Three strictly correlated electrons in a nanocrystal of 12 cubes

In continuous space, the density ρ is constant on unit cubes, listed with their lowest corners: A (1,1,0) 0.95, B (0,1,1) 0.1, C (1,1,1) 0.2, D (2,1,1) 0.1, E (0,0,2) 0.05, F (1,0,2) 0.05, G (0,1,2) 0.1, H (1,1,2) 0.1, J (0,2,2) 0.2, K (1,2,2) 0.15, L (2,2,2) 0.05, M (0,3,2) 0.95. Pairs at distance d repel with w = 1/d. V is the least mean repulsion of any plan, a joint distribution of the 3 positions with density ρ.

Bounds on V are rounded outwards (lower ones down, upper ones up). Gaps come from the printed numbers.

With ∫rρ = (3.25, 6.7, 5.2) and ∫r²ρ = 34.400, the mean d² of a pair is at most (34.400 − 82.493/3) ≈ 6.902, which would need a fixed centre of mass. As w is falling and convex in d², V ≥ 1.141.

A plan on cell centres becomes a continuous one, with the same distances, when all particles slide together across their cells. This one gives V ≤ 1.471:
probability | cells | d² | repulsion, rounded
0.05 | ABM | 2, 9, 5 | 0.7071 + 0.3333 + 0.4472 = 1.4876
0.2 | ACM | 1, 9, 6 | 1.0000 + 0.3333 + 0.4082 = 1.7415
0.05 | ADM | 2, 9, 9 | 0.7071 + 0.3333 + 0.3333 = 1.3737
0.05 | AEM | 6, 9, 9 | 0.4082 + 0.3333 + 0.3333 = 1.0748
0.05 | AFM | 5, 9, 10 | 0.4472 + 0.3333 + 0.3162 = 1.0967
0.1 | AGM | 5, 9, 4 | 0.4472 + 0.3333 + 0.5000 = 1.2805
0.1 | AHM | 4, 9, 5 | 0.5000 + 0.3333 + 0.4472 = 1.2805
0.05 | AJL | 6, 6, 4 | 0.4082 + 0.4082 + 0.5000 = 1.3164
0.15 | AJM | 6, 9, 1 | 0.4082 + 0.3333 + 1.0000 = 1.7415
0.15 | AKM | 5, 9, 2 | 0.4472 + 0.3333 + 0.7071 = 1.4876
0.05 | BDM | 4, 5, 9 | 0.5000 + 0.4472 + 0.3333 = 1.2805

For a lower bound, take any plan and round each coordinate up or down at random, independently and without bias, to a mesh of spacing h. That adds a variance of h²/6 on average, so if w″ ≤ κ the repulsion rises by at most κh²/6 for each pair and axis, or 3κh²/2 in all. Lowering 1/d to (3c² − d²)/(2c³) for d < c makes κ = 2/c³. Whatever the plan, each cell's weight goes equally to its corners, giving node occupations m. So for any potential u on the nodes, the rounded plan costs at least the mesh bound, Σmu + min(repulsion − Σu), minimized over all their configurations. For h = 1 and c = 2.7, with an optimal u rounded:
y = 1, z = 0, x = 1, 2: m = 0.11875, 0.11875; u = 0.132, 0.098
y = 2, z = 0, x = 1, 2: m = 0.11875, 0.11875; u = 0.196, 0.157
y = 1, z = 1, x = 0, 1, 2, 3: m = 0.0125, 0.15625, 0.15625, 0.0125; u = 0.176, 0.252, 0.213, 0.067
y = 2, z = 1, x = 0, 1, 2, 3: m = 0.0125, 0.15625, 0.15625, 0.0125; u = 0.256, 0.349, 0.293, 0.121
y = 0, z = 2, x = 0, 1, 2: m = 0.00625, 0.0125, 0.00625; u = 0.05, 0.102, 0.067
y = 1, z = 2, x = 0, 1, 2, 3: m = 0.03125, 0.075, 0.05625, 0.0125; u = 0.185, 0.266, 0.217, 0.081
y = 2, z = 2, x = 0, 1, 2, 3: m = 0.05, 0.10625, 0.075, 0.01875; u = 0.292, 0.392, 0.312, 0.135
y = 3, z = 2, x = 0, 1, 2, 3: m = 0.14375, 0.1625, 0.025, 0.00625; u = 0.273, 0.344, 0.272, 0.105
y = 4, z = 2, x = 0, 1: m = 0.11875, 0.11875; u = 0.137, 0.192
y = 0, z = 3, x = 0, 1, 2: m = 0.00625, 0.0125, 0.00625; u = 0, 0.039, 0.014
y = 1, z = 3, x = 0, 1, 2: m = 0.01875, 0.0375, 0.01875; u = 0.118, 0.165, 0.12
y = 2, z = 3, x = 0, 1, 2, 3: m = 0.0375, 0.06875, 0.0375, 0.00625; u = 0.2, 0.265, 0.2, 0.064
y = 3, z = 3, x = 0, 1, 2, 3: m = 0.14375, 0.1625, 0.025, 0.00625; u = 0.192, 0.252, 0.191, 0.05
y = 4, z = 3, x = 0, 1: m = 0.11875, 0.11875; u = 0.078, 0.127
Rounded down, Σmu is 0.6575 and the minimum is 0.4321, with particles at (1, 2, 1), (2, 2, 1) and (0, 4, 3).

Finer meshes, with upper bounds from sliding plans across cells of side h (the best of which stands for V in gap/V), give
h | nodes | c | mesh bound | 3κh²/2, rounded up | V ≥ | V ≤ | gap/V | time
1 | 45 | 2.7 | 1.089 | 0.153 | 0.936 | 1.471 | 42% | 0.04 s
1/2 | 205 | 2.2 | 1.192 | 0.071 | 1.121 | 1.303 | 14% | 0.9 s
1/3 | 553 | 2 | 1.221 | 0.042 | 1.179 | 1.273 | 7.4% | 14 s

Averages over the finest plan (uncertified):
one electron in | the others' centre | nearest neighbour
A, around (1.5, 1.5, 0.5) | (0.9, 2.6, 2.3) | 2.1
B, around (0.5, 1.5, 1.5) | (1.3, 2.5, 1.7) | 1.9
C, around (1.5, 1.5, 1.5) | (0.9, 2.5, 1.6) | 1.7
D, around (2.5, 1.5, 1.5) | (0.8, 2.4, 1.6) | 1.8
E, around (0.5, 0.5, 2.5) | (1.2, 2.5, 1.5) | 2.5
F, around (1.5, 0.5, 2.5) | (1.0, 2.5, 1.4) | 2.4
G, around (0.5, 1.5, 2.5) | (1.2, 2.7, 1.5) | 2.2
H, around (1.5, 1.5, 2.5) | (0.9, 2.5, 1.3) | 2.2
J, around (0.5, 2.5, 2.5) | (1.3, 2.4, 1.5) | 1.8
K, around (1.5, 2.5, 2.5) | (0.8, 2.4, 1.5) | 1.9
L, around (2.5, 2.5, 2.5) | (0.7, 2.2, 1.6) | 2.4
M, around (0.5, 3.5, 2.5) | (1.4, 1.6, 1.4) | 2.2